Gap at charge neutrality of a Dirac cone in a hexagonal superlattice with plane group p31m

In the infinite plane, H = σ·p + U + mσz with p = −i∇ and

U = −0.1 C₂
m = 0.5 + 0.3 C₁
C₁ = cos x + cos y + cos(x − y)
C₂ = sin(3x − 2y) + sin(3x − y) − sin(2x − 3y) − sin(2x + y) − sin(x − 3y) − sin(x + 2y)

The coordinates are the phases of the reciprocal basis vectors b₁ and b₂, the second anticlockwise of the first, and energies are in units of ħ|b₁| times the cone's velocity. Reciprocal vectors G = (h, j) have integer entries, and |G|² = h² + hj + j². Number the bands in order as …, −1, 1, …, continuing from the bare cones. Bound Δ = min E₁(k) − max E₋₁(k).

Bounds, including those on ‖W‖ and |k| below, are rounded outwards (lower ones down, upper ones up). Percentages and bounds on Δ come from the printed numbers.

Subdivision bounds the two entries of W = U + mσz: −0.01 ≤ 0.5 + 0.3 C₁ − 0.1 C₂ ≤ 1.45 and −1.45 ≤ −0.5 − 0.3 C₁ − 0.1 C₂ ≤ 0.01. So ‖W‖ ≤ 1.45.

H has no lowest level, so a truncated matrix A gives no bound by itself. In the window |E| < 0.69, and for |k| ≤ 0.578, an omitted wave keeps a margin d = |G| − 0.578 − 1.45 − 0.69. If every d is positive, the omitted block of H − E has an inverse between ±1/d, even while W is being switched on. So by the Schur complement, with N states kept, bands −1 and 1 lie between levels N/2 and N/2 + 1 of A − R and the same levels of A + R, where R = Σ W|p⟩⟨p|W/d over the omitted states. A bound counts only if it falls inside the window. Where a coarse search puts the edges:

states | least d | E₋₁ at Γ, in A | certified | E₁ at Γ, in A | certified
14 | (√3 − 0.578) − 2.14 ≈ −0.99 | −0.4002 | no bound | 0.4002 | no bound
38 | (√7 − 0.578) − 2.14 ≈ −0.07 | −0.4050 | no bound | 0.4050 | no bound
86 | (√13 − 0.578) − 2.14 ≈ 0.89 | −0.4026 | [−0.4032, −0.4020] | 0.4026 | [0.4020, 0.4032]
170 | (√25 − 0.578) − 2.14 ≈ 2.28 | −0.40248 | [−0.40250, −0.40246] | 0.40248 | [0.40246, 0.40250]

In A, E₋₁ is too low with 38 or 86 states and too high with 14 states, and E₁ is too low with 14 states and too high with 38 or 86 states. The lattice's symmetries, with the spin turned to match and time reversed for each reflection, leave 1/6 of the zone, a quadrilateral with corners Γ = (0, 0), M = (1/2, 0), M′ = (0, 1/2) and K = (1/3, 1/3).

k | bare cones | E₋₁ | E₁
Γ | 0, 0 | [−0.403, −0.402] | [0.402, 0.403]
M | −0.50, 0.50 | [−0.551, −0.549] | [0.549, 0.551]
K | −0.58, 0.58 | [−0.597, −0.596] | [0.596, 0.597]

A is affine in k. On a triangle, the top Ritz value of A + R in the centre's states up to band −1 is convex, and so greatest at a corner. Six triangles give E₋₁ ≤ −0.372:

corners | top Ritz value there
Γ, (0, 1/4), (1/6, 1/6) | −0.372, −0.450, −0.462
Γ, (1/4, 0), (1/6, 1/6) | −0.372, −0.450, −0.462
(0, 1/4), M′, (1/6, 1/6) | −0.452, −0.536, −0.462
(1/6, 1/6), M′, K | −0.460, −0.530, −0.581
(1/6, 1/6), M, K | −0.460, −0.530, −0.581
(1/4, 0), M, (1/6, 1/6) | −0.452, −0.536, −0.462

For E₁, add to A − R a large multiple of the projector on the centre's states up to band −1. By its rank, the least eigenvalue is still at most the level that bounds E₁. That is concave, and so least at a corner. Six triangles give E₁ ≥ 0.372:

corners | least eigenvalue there
Γ, (0, 1/4), (1/6, 1/6) | 0.372, 0.450, 0.462
Γ, (1/4, 0), (1/6, 1/6) | 0.372, 0.450, 0.462
(0, 1/4), M′, (1/6, 1/6) | 0.452, 0.536, 0.462
(1/6, 1/6), M′, K | 0.460, 0.529, 0.581
(1/6, 1/6), M, K | 0.460, 0.529, 0.581
(1/4, 0), M, (1/6, 1/6) | 0.452, 0.536, 0.462

Conversely, E₋₁ ≥ −0.40250 at Γ and E₁ ≤ 0.40250 there too, so Δ ≤ 0.80500. The slack is the distance to that, as a share of its size. Now bisect the worst cell repeatedly, each half keeping its parent's bound if that is better.

triangles | max E₋₁ ≤ | min E₁ ≥ | Δ ≥ | slack | time
6 + 6 | −0.372 | 0.372 | 0.744 | 7.6% | 0.6 s
24 + 24 | −0.40239 | 0.40239 | 0.80478 | 0.027% | 2.9 s

So 0.80478 ≤ Δ ≤ 0.80500. Discarding the cells whose bounds rule them out puts the maximum within 0.016 of Γ and the minimum within 0.016 of Γ, up to symmetry.